A ladder of bounds on the lowest ¹Σg⁺, ³Σu⁺ and ¹Σu⁺ levels of Ne₂¹⁸⁺ at R = 0.2 bohr

Two electrons move in the continuum around fixed nuclei: Ne(1) and Ne(2) are a distance R apart, where R = 0.2. In atomic units Ĥ = h₁ + h₂ + 1/r₁₂, with h = −∇²/2 − 10/r_Ne(1) − 10/r_Ne(2). Energies omit the nuclear repulsion, 100/0.2 = 500. The point group is D∞h, of whose rotations about the z axis only multiples of 45° are used to sort the states. In each of the sectors ¹Σg⁺ (totally symmetric), ³Σu⁺ (transforming like z) and ¹Σu⁺, the levels are E₀ ≤ E₁ ≤ …, with each multiplet counted once. Enclose E₀.

Bounds are rounded outwards (lower ones and ρ down, upper ones up). Percentage gaps come from the printed numbers.

The simplest bound unites the centres. With the hydrogen-like g_A = −∇²/2 − 20/r_A, h = (1/2)g_Ne(1) + (1/2)g_Ne(2), so dropping the repulsion and filling each g's shells gives at least −400 for singlets (1s²) and −250 for triplets (1s 2s). The states of h below −9.9 are counted by the eigenvalues above 1 of its Birman–Schwinger kernel. Expanding that in 1300 Sturmians, with a bound on the rest, shows that eigenvalue number 31 is at most 0.936, so there are only 30: 6×σg + 4×σu + 4×πu + 2×πg + 2×δg + δu + φu. Gaussian orbitals |i⟩ approximate those, and πg + 2×σg + σu + πu more allow for correlation. Bounds on their residuals prove h ≥ Σ eᵢ|i⟩⟨i| − 9.9(1 − P), where P projects on all 37. These are the main ones used below, with their radius about the centre of charge and their e:

orbital | √⟨r²⟩ | e
1σg | 0.155 | −110.267
1σu | 0.219 | −66.757
2σg | 0.447 | −36.087
2σu | 0.59 | −25.542
3σg | 0.52 | −23.578
3σu | 1.1 | −13.732
4σu | 0.93 | −12.665

¹Σg⁺ has 8·9/2 (σg⊗σg) + 5·6/2 (σu⊗σu) + 5·6/2 (πu⊗πu) + 3·4/2 (πg⊗πg) + 2·3/2 (δg⊗δg) + 1·2/2 (δu⊗δu) + 1·2/2 (φu⊗φu) = 77 configurations. ³Σu⁺ has 8·5 (σg⊗σu) + 5·3 (πu⊗πg) + 2·1 (δg⊗δu) = 57 configurations. ¹Σu⁺ has 8·5 (σg⊗σu) + 5·3 (πu⊗πg) + 2·1 (δg⊗δu) = 57 configurations. Without repulsion a configuration has its bare energy, the sum of its e. A state with an electron outside P is only known to lie above −110.267 − 9.9 = −120.167, a ceiling on every bound from these orbitals. Bazley's projection restores part of the repulsion: by Cauchy–Schwarz, 1/r₁₂ is at least the operator that is (Q r₁₂ Q)⁻¹ on a set Q of configurations and 0 elsewhere, so that replacement lowers every level.

Alone in Q, a configuration is lifted by 1/⟨r₁₂⟩, which is less than its true ⟨1/r₁₂⟩, while the others stay at their bare energies. The lowest few are:

sector | configuration | bare | ⟨r₁₂⟩ | bare + 1/⟨r₁₂⟩ | ⟨1/r₁₂⟩
¹Σg⁺ | (1σg)² | −110.267 − 110.267 = −220.534 | 0.1989 | −215.51 | 6.62
¹Σg⁺ | 1σg 2σg | −110.267 − 36.087 = −146.354 | 0.4363 | −144.06 | 3.14
¹Σg⁺ | 1σg 3σg | −110.267 − 23.578 = −133.845 | 0.5023 | −131.85 | 2.50
¹Σg⁺ | (1σu)² | −66.757 − 66.757 = −133.514 | 0.2776 | −129.91 | 5.12
³Σu⁺ | 1σg 1σu | −110.267 − 66.757 = −177.024 | 0.2885 | −173.56 | 4.00
³Σu⁺ | 1σg 2σu | −110.267 − 25.542 = −135.809 | 0.5714 | −134.06 | 2.11
³Σu⁺ | 1σg 3σu | −110.267 − 13.732 = −123.999 | 1.064 | −123.06 | 1.21
³Σu⁺ | 1σg 4σu | −110.267 − 12.665 = −122.932 | 0.8941 | −121.81 | 1.28
¹Σu⁺ | 1σg 1σu | −110.267 − 66.757 = −177.024 | 0.1987 | −171.99 | 6.92
¹Σu⁺ | 1σg 2σu | −110.267 − 25.542 = −135.809 | 0.5684 | −134.05 | 2.42
¹Σu⁺ | 1σg 3σu | −110.267 − 13.732 = −123.999 | 1.063 | −123.06 | 1.31
¹Σu⁺ | 1σg 4σu | −110.267 − 12.665 = −122.932 | 0.8941 | −121.81 | 1.28

With Q made of all configurations of the lowest orbitals (15 s in all), each sector's first two levels are bounded as follows:

orbitals | size of Q in ¹Σg⁺ | E₀ ≥ | E₁ ≥ | size of Q in ³Σu⁺ | E₀ ≥ | E₁ ≥ | size of Q in ¹Σu⁺ | E₀ ≥ | E₁ ≥
1 | 1 | −215.507 | −146.354 | 0 | −177.024 | −135.809 | 0 | −177.024 | −135.809
2 | 2 | −215.325 | −146.354 | 1 | −173.558 | −135.809 | 1 | −171.993 | −135.809
4 | 3 | −215.283 | −146.354 | 1 | −173.558 | −135.809 | 1 | −171.993 | −135.809
5 | 5 | −215.154 | −143.950 | 2 | −173.495 | −135.809 | 2 | −171.986 | −135.809
7 | 10 | −215.123 | −143.925 | 6 | −173.436 | −134.014 | 6 | −171.781 | −133.942
13 | 14 | −215.106 | −143.923 | 8 | −173.432 | −134.007 | 8 | −171.768 | −133.935
18 | 28 | −215.062 | −143.811 | 19 | −173.398 | −133.932 | 19 | −171.697 | −133.844
30 | 49 | −215.041 | −143.778 | 34 | −173.392 | −133.931 | 34 | −171.696 | −133.844
33 | 59 | −214.981 | −143.748 | 42 | −173.289 | −133.915 | 42 | −171.495 | −133.829
37 | 77 | −214.501 | −143.438 | 57 | −173.125 | −133.774 | 57 | −170.887 | −133.567

For a normalized ψ of K symmetrized correlated Gaussians, λ = ⟨Ĥ⟩ is an upper bound and r = (Ĥ − λ)ψ is the residual. If λ < ρ ≤ E₁, then (Ĥ − E₀)(Ĥ − ρ) ≥ 0, which gives Temple's E₀ ≥ λ − ‖r‖²/(ρ − λ). Even with half its kinetic energy, h is certified to stay above −162. So with T the electrons' kinetic energy and any s > 0, Ĥ + c ≥ (T + s)/2 for c = 324 + s/2. Dividing the product by Ĥ + c discounts the residual's short wavelengths, and gives the weighted bound E₀ ≥ λ − μ(ρ + c)/(ρ − λ) for a certified μ ≥ 2⟨r|(T + s)⁻¹|r⟩. Both norms are rounded up far enough to cover the rounding of λ.

¹Σg⁺ has ρ = −143.44, s = 100 and c = 374:

K | λ | ‖r‖² | μ | Temple's bound | weighted bound | seconds
2 | −211.612 | 6260 | 4.69 | −303.5 | −227.474 | 0.1
4 | −213.175 | 3730 | 1.50 | −266.7 | −218.135 | 0.2
8 | −213.925 | 1700 | 0.232 | −238.1 | −214.684 | 0.5
16 | −214.004 | 1030 | 0.0415 | −228.7 | −214.140 | 1.1
32 | −214.0187 | 330 | 0.00310 | −218.70 | −214.0289 | 2.5
64 | −214.019801 | 103 | 0.000174 | −215.48 | −214.020370 | 5.6
128 | −214.0198548 | 64.5 | 1.63×10⁻⁵ | −214.934 | −214.0199081 | 16

In the last row ρ − λ = 70.5798548, so the weighted bound subtracts 1.63×10⁻⁵·230.56/70.5798548 ≤ 0.0000533.

³Σu⁺ has ρ = −133.78, s = 100 and c = 374:

K | λ | ‖r‖² | μ | Temple's bound | weighted bound | seconds
2 | −169.748 | 6950 | 5.91 | −363.0 | −209.220 | 0.1
4 | −171.994 | 4640 | 1.98 | −293.5 | −184.441 | 0.2
8 | −172.861 | 2520 | 0.387 | −237.4 | −175.240 | 0.5
16 | −173.018 | 1120 | 0.0522 | −201.6 | −173.338 | 1
32 | −173.0385 | 418 | 0.00459 | −183.7 | −173.0666 | 2.4
64 | −173.04022 | 147 | 0.000251 | −176.79 | −173.04176 | 5.6
128 | −173.040303 | 71.3 | 3.21×10⁻⁵ | −174.86 | −173.040500 | 15

In the last row ρ − λ = 39.260303, so the weighted bound subtracts 3.21×10⁻⁵·240.22/39.260303 ≤ 0.000197.

¹Σu⁺ has ρ = −133.57, s = 100 and c = 374:

K | λ | ‖r‖² | μ | Temple's bound | weighted bound | seconds
2 | −166.828 | 6710 | 5.98 | −368.6 | −210.059 | 0.09
4 | −169.195 | 4510 | 1.99 | −295.8 | −182.626 | 0.2
8 | −170.060 | 2480 | 0.415 | −238.1 | −172.795 | 0.4
16 | −170.224 | 1310 | 0.0715 | −206.0 | −170.694 | 1
32 | −170.2531 | 500 | 0.00757 | −183.9 | −170.3028 | 2.1
64 | −170.25603 | 188 | 0.000412 | −175.39 | −170.25874 | 5.4
128 | −170.256170 | 71.9 | 4.58×10⁻⁵ | −172.22 | −170.256471 | 15

In the last row ρ − λ = 36.686170, so the weighted bound subtracts 4.58×10⁻⁵·240.43/36.686170 ≤ 0.000301.

Here are the lower bounds together. In brackets is each one's gap to the best upper bound, relative to the ionization energy (the ion's ground energy, from a separate trial function, less this level's upper bound: −110.263 + 214.019 = 103.756 for ¹Σg⁺, −110.263 + 173.040 = 62.777 for ³Σu⁺, −110.263 + 170.256 = 59.993 for ¹Σu⁺).

method | ¹Σg⁺ | ³Σu⁺ | ¹Σu⁺
united centres | −400 (179%) | −250 (123%) | −400 (383%)
bare | −220.534 (6.3%) | −177.024 (6.3%) | −177.024 (11%)
Bazley, one configuration | −215.507 (1.4%) | −173.558 (0.82%) | −171.993 (2.9%)
Bazley, 37 orbitals | −214.501 (0.46%) | −173.125 (0.13%) | −170.887 (1.1%)
Temple | −214.934 (0.88%) | −174.86 (2.9%) | −172.22 (3.3%)
weighted | −214.0199081 (0.000051%) | −173.040500 (0.00031%) | −170.256471 (0.00050%)
E₀ ∈ | [−214.0199081, −214.0198548] | [−173.040500, −173.040303] | [−170.256471, −170.256170]

³Σu⁺ − ¹Σg⁺ is in [40.9793548, 40.9796051], and the first row whose bound on ³Σu⁺ proves that order is "bare". ¹Σu⁺ − ¹Σg⁺ is in [43.7633838, 43.7637381], and the first row whose bound on ¹Σu⁺ proves that order is "bare". Adding 500 for the centres puts ¹Σg⁺ above 285.980, at least 385.980 above separated ground-state Ne⁹⁺ + Ne⁹⁺ (−50 − 50 = −100). Adding 500 for the centres puts ³Σu⁺ above 326.959, at least 426.959 above separated ground-state Ne⁹⁺ + Ne⁹⁺. The lowest triplet is ³Σu⁺, as the same methods give ³Πu ≥ −149.874, ³Σg⁺ ≥ −143.805, ³Πg ≥ −130.824 and at least −129.696 in every other sector. The last trial functions have these means, which are not bounds (Σ runs over the electrons, and equivalent centres are averaged):

state | kinetic energy | r₁₂ | 1/r₁₂ | Σ1/r_Ne(1)
¹Σg⁺ | 117.231 | 0.204 | 6.400 | 16.883
³Σu⁺ | 138.123 | 0.292 | 3.950 | 15.756
¹Σu⁺ | 133.788 | 0.208 | 6.598 | 15.532